A donor with 49 nuclei, in a field

An electron spin 1/2 has H = 700 Sᶻ + Σ A S·I (model values, MHz) with 1 × ³¹P (I = 1/2, A = 40), 6 × ²⁹Si (I = 1/2, A = 12), 6 × ²⁹Si (I = 1/2, A = 10), 12 × ²⁹Si (I = 1/2, A = 6) and 24 × ²⁹Si (I = 1/2, A = 4). Bound the lowest energy E at M = Sᶻ + Σ Iᶻ = −17, 0 and 17.

Bounds are rounded outwards (lower ones down, upper ones up), and the pieces' minima and the coefficients in Hψ/ψ are rounded down. Gains and percentages come from the printed bounds.

A star of bonds has no sign problem, so by Perron–Frobenius each group's total spin K is maximal in the lowest state, K = (1/2, 3, 3, 6, 12). Give each a piece A S·K + βSᶻ − μm, with m = Sᶻ + Kᶻ. These sum to H − μM if Σβ = 700 + 4μ, and then E ≥ μM + the sum of their minima. Their lower Breit–Rabi levels are −A/4 − μm − ½√(A²(K+½)² + 2Aβm + β²), or AK/2 ± β/2 − μm in the stretched states m = ±(K+½). With μ = 0, β = (250, 153, 127, 94, 76) gives E ≥ −136.590 − 95.673 − 79.481 − 65.845 − 62.782 = −440.371 at every M.

Barta's bound is E ≥ min Hψ/ψ for any ψ > 0, with the off-diagonal elements made negative. View a group as 2K qubits with n up, and take ψ = Π zⁿ. To the diagonal energy, flip-flops add −Σ|A|z(2K − n)/2 with the electron up, and −Σ|A|n/(2z) with it down.

M = −17. The basis state Sᶻ = −1/2, Kᶻ = (1/2, 3, −2, −6, −12) gives E ≤ −(700 + 40×1/2 + 12×3 − 10×2 − 6×6 − 4×12)/2 = −326. With μ = −5.5 the minima are:
  A = 40, β = 191, at m = 0: −10 − ½√(40² + 191²) ≥ −107.572
  A = 12, β = 178, at m = 3/2: −3 + 8.25 − ½√(42² + 6408 + 178²) ≥ −94.570
  A = 10, β = 165, at m = −3/2: −2.5 − 8.25 − ½√(35² − 4950 + 165²) ≥ −87.399
  A = 6, β = 74, at m = −13/2 (stretched): 18 − 37 − 35.75 ≥ −54.750
  A = 4, β = 70, at m = −25/2 (stretched): 24 − 35 − 68.75 ≥ −79.750
So E ≥ −107.572 − 94.570 − 87.399 − 54.750 − 79.750 + 93.5 = −330.541. With z = (8.46, 8.46, 3.16, 0.837, 0.436), Hψ/ψ is at least:
  electron up, Σn = 7: −354.62 + 189.2n₁ + 56.76n₂ + 20.8n₃ + 5.511n₄ + 2.872n₅, least at (0, 0, 0, 0, 7): −334.516
  electron down, Σn = 8: −265 − 22.365n₁ − 6.71n₂ − 6.583n₃ − 6.585n₄ − 6.588n₅, least at (1, 6, 0, 0, 1): −334.213
So E ≥ −334.516 by Barta. Diagonalizing 477 states certifies [−327.597, −327.596], with ⟨Kᶻ⟩ ≈ (0.49, 2.54, −1.60, −5.95, −11.98).

M = 0. The basis state Sᶻ = −1/2, Kᶻ = (1/2, 3, 3, 6, −12) gives E ≤ −(700 + 40×1/2 + 12×3 + 10×3 + 6×6 − 4×12)/2 = −387. With μ = −2.55 the minima are:
  A = 40, β = 188, at m = 0: −10 − ½√(40² + 188²) ≥ −106.105
  A = 12, β = 108, at m = 5/2: −3 + 6.375 − ½√(42² + 6480 + 108²) ≥ −67.173
  A = 10, β = 91, at m = 5/2: −2.5 + 6.375 − ½√(35² + 4550 + 91²) ≥ −55.405
  A = 6, β = 132.8, at m = 7/2: −1.5 + 8.925 − ½√(39² + 5577.6 + 132.8²) ≥ −71.211
  A = 4, β = 170, at m = −21/2: −1 − 26.775 − ½√(50² − 14280 + 170²) ≥ −93.197
So E ≥ −106.105 − 67.173 − 55.405 − 71.211 − 93.197 = −393.091. With z = (5.9, 5.9, 5.9, 5.9, 1.3), Hψ/ψ is at least:
  electron up, Σn = 24: −517.2 + 138n₁ + 41.4n₂ + 34.5n₃ + 20.7n₄ + 4.6n₅, least at (0, 0, 0, 0, 24): −406.8
  electron down, Σn = 25: −265 − 23.39n₁ − 7.017n₂ − 5.848n₃ − 3.509n₄ − 3.539n₅, least at (1, 6, 6, 0, 12): −408.048
So E ≥ −408.048 by Barta. Diagonalizing 2546 states certifies [−388.2073, −388.2072], with ⟨Kᶻ⟩ ≈ (0.50, 2.99, 2.99, 5.94, −11.93).

M = 17. The basis state Sᶻ = −1/2, Kᶻ = (1/2, 3, 3, 6, 5) gives E ≤ −(700 + 40×1/2 + 12×3 + 10×3 + 6×6 + 4×5)/2 = −421. With μ = −1.8 the minima are:
  A = 40, β = 198, at m = 0: −10 − ½√(40² + 198²) ≥ −111.000
  A = 12, β = 116, at m = 5/2: −3 + 4.5 − ½√(42² + 6960 + 116²) ≥ −72.965
  A = 10, β = 97, at m = 5/2: −2.5 + 4.5 − ½√(35² + 4850 + 97²) ≥ −60.218
  A = 6, β = 69, at m = 11/2: −1.5 + 9.9 − ½√(39² + 4554 + 69²) ≥ −43.649
  A = 4, β = 212.8, at m = 9/2: −1 + 8.1 − ½√(50² + 7660.8 + 212.8²) ≥ −110.634
So E ≥ −111.000 − 72.965 − 60.218 − 43.649 − 110.634 − 30.6 = −429.066. With z = (9.946, 14.36, 17.44, 29.73, 45.09), Hψ/ψ is at least:
  electron up, Σn = 41: −4208.68 + 218.92n₁ + 92.16n₂ + 92.2n₃ + 92.19n₄ + 92.18n₅, least at (0, 6, 0, 11, 24): −429.31
  electron down, Σn = 42: −265 − 22.011n₁ − 6.418n₂ − 5.287n₃ − 3.101n₄ − 2.045n₅, least at (1, 6, 6, 12, 17): −429.218
So E ≥ −429.31 by Barta. Diagonalizing 477 states certifies [−422.9102, −422.9101], with ⟨Kᶻ⟩ ≈ (0.50, 2.98, 2.98, 5.88, 5.15).

Each bound's distance from the upper end of E's enclosure, relative to that end's gain below the basis state. The last two bounds optimize a log ψ that is quadratic in the n's:
M | gain | pieces | Barta | quadratic, lower | quadratic, upper
−17 | 1.596 | 185% | 434% | −327.96 (23%) | −327.576 (1.3%)
0 | 1.2072 | 405% | 1644% | −389.03 (68%) | −388.2059 (0.11%)
17 | 1.9101 | 322% | 335% | −423.71 (42%) | −422.9049 (0.27%)